⁹⁴Ag in the p1/2–g9/2 shell model with pairing and quadrupole forces

⁹⁴Ag is modelled as nine protons and nine neutrons outside an inert ⁷⁶Sr core, in the finite basis of the orbits 1p1/2 and 0g9/2 at ε = 0 and 0.9 MeV. They interact only through isovector pairing of time-reversed states, with G = 0.15 MeV (so that a J = 0 pair in one orbit gains (j + ½)G), and the force −0.05 MeV·(r₁r₂/b²)² P₂(cos θ₁₂) between distinct nucleons, for oscillator orbitals of length b. Bound the ground-state energy E, the lowest of 3,220 levels.

After allowing for any numerical error, bounds are rounded outwards (lower ones down, upper ones up). Gaps come from the printed numbers.

Diagonal elements of the interaction V, in MeV:
p1/2–p1/2, J = 0, 1: −0.15, 0
p1/2–g9/2, J = 4, 5: 0, 0 (T = 0) and 0, 0 (T = 1)
g9/2–g9/2, J = 0…9: −1.12, −0.32, −0.24, −0.13, −0.01, 0.11, 0.18, 0.18, 0.07, −0.20
Between J = 0 pairs in p1/2, g9/2, V ≈ [−0.15, −0.34; −0.34, −1.12].

Average over all determinants of protons (p1/2)² (g9/2)⁷, neutrons (p1/2)² (g9/2)⁷. Pair counts times means of the unrounded V, isospin 0 then 1, are 3·0 + 3·(−0.150) for p1/2–p1/2 and 26.95·(−0.033) + 64.05·0.024 for g9/2–g9/2, with a mean of 0 for the other 56 pairs. With Σε = 12.6, this centroid gives E ≤ 12.80.

H is the sum over 153 pairs of V + (ε₁ + ε₂)/17, whose lowest eigenvalues, with their (J, T), are at least −1.127 (0⁺, 1), −0.217 (1⁺, 0), −0.134 (2⁺, 1), −0.095 (9⁺, 0), −0.035 (0⁺, 1), −0.022 (3⁺, 0) and −0.001 (1⁺, 0). So E ≥ 153·(−1.127) ≥ −172.44. By Yang's bound one pair state holds at most 18·8/(2·24) = 3 pairs, so filling the multiplets gives E ≥ 9·(−1.127) + 9·(−0.217) + 45·(−0.134) + 57·(−0.095) + 9·(−0.035) + 21·(−0.022) + 3·(−0.001) ≥ −24.33.

Minimizing ⟨H⟩ over two-body density matrices that obey necessary conditions gives a lower bound. Coupled to good angular momentum, the matrix has 18 entries. D, Q and G require ⟨O†O⟩ ≥ 0 for O = aa, a†a† and a†a, and T1 and T2 require ⟨O†O + OO†⟩ ≥ 0 for a†a†a† and a†a†a, in blocks labelled by the rank, parity and isospin of O. Where a row's optimum clearly violates a block not yet imposed, one is named.
conditions | blocks, largest size | E ≥ | gap | violated eigenvalue | time
D | 14, 2 | −172.29 | 5265% | G(1⁺, 0): −13 | 10 ms
DQ | 28, 2 | −5.13 | 420% | G(1⁺, 0): −1.1 | 20 ms
DG | 38, 2 | 6.60 | 80% | Q(6⁺, 1): −0.13 | 30 ms
DQG | 52, 2 | 7.95 | 41% | T2(5/2⁺, 1/2): −0.10 | 40 ms
+T1 | 93, 5 | 7.95 | 41% | T2(5/2⁺, 1/2): −0.10 | 80 ms
+T2 | 140, 16 | 8.76 | 17% | – | 0.2 s
From above, Hartree–Fock (0.2 s) gives 10.69 and diagonalization in the better parity sector (1,656 states, 0.4 s) gives 9.35. So 8.76 ≤ E ≤ 9.35 MeV, with the lower bound from the +T2 row, whose own certificate isn't printed. Gaps to that upper bound are shares of 3.45 MeV, the trial state's gain below the centroid.

In the trial state, the DQG certificate's squares make up its gap of 1.40 MeV (G 69%, Q 31%). Of its 24 G blocks, these matter most. Listed, from unrounded values, are the lowest eigenvalue at the DQ optimum, the MeV lost if the block is dropped, its squares' value in the trial state, and the main transitions in its leading square.
block | eigenvalue | loss | value | transitions
(0⁺, 1) | 0.18 | 1.3 | 0.37 | 79% g9/2→g9/2, 21% p1/2→p1/2
(1⁺, 0) | −1.15 | 0.53 | 0 | 100% g9/2→g9/2
(3⁺, 0) | −1.15 | 0.39 | 0.08 | 100% g9/2→g9/2
(1⁺, 1) | −0.19 | 0.20 | 0.33 | 100% g9/2→g9/2
(7⁺, 0) | −1.15 | 0.17 | 0.14 | 100% g9/2→g9/2
(9⁺, 0) | −1.15 | 0.11 | 0.02 | 100% g9/2→g9/2
(5⁺, 0) | −1.15 | 0.070 | 0.02 | 100% g9/2→g9/2
(4⁻, 0) | −0.53 | 0.051 | 0.004 | 97% g9/2→p1/2

The orbits' occupations (uncertified), and the number of pairs in the fullest J = 0 isotriplet, with I the total spin:
optimum | p1/2 | g9/2 | pairs | ⟨I²⟩
DQ | 3.73 | 14.27 | 16.35 | −568.1
DQG | 3.96 | 14.04 | 4.24 | 0.0
+T1 | 3.96 | 14.04 | 4.24 | 0.0
+T2 | 3.96 | 14.04 | 3.84 | 1.5
Hartree–Fock | 4.00 | 14.00 | 3.00 | 47.6
diagonalization | 3.95 | 14.05 | 3.74 | 0

With ⟨H⟩ ≤ 9.36 (just above the upper bound) added, the last rung proves that the lowest state has, on average, 3.41 to 4.00 nucleons in p1/2 and 13.99 to 14.59 in g9/2.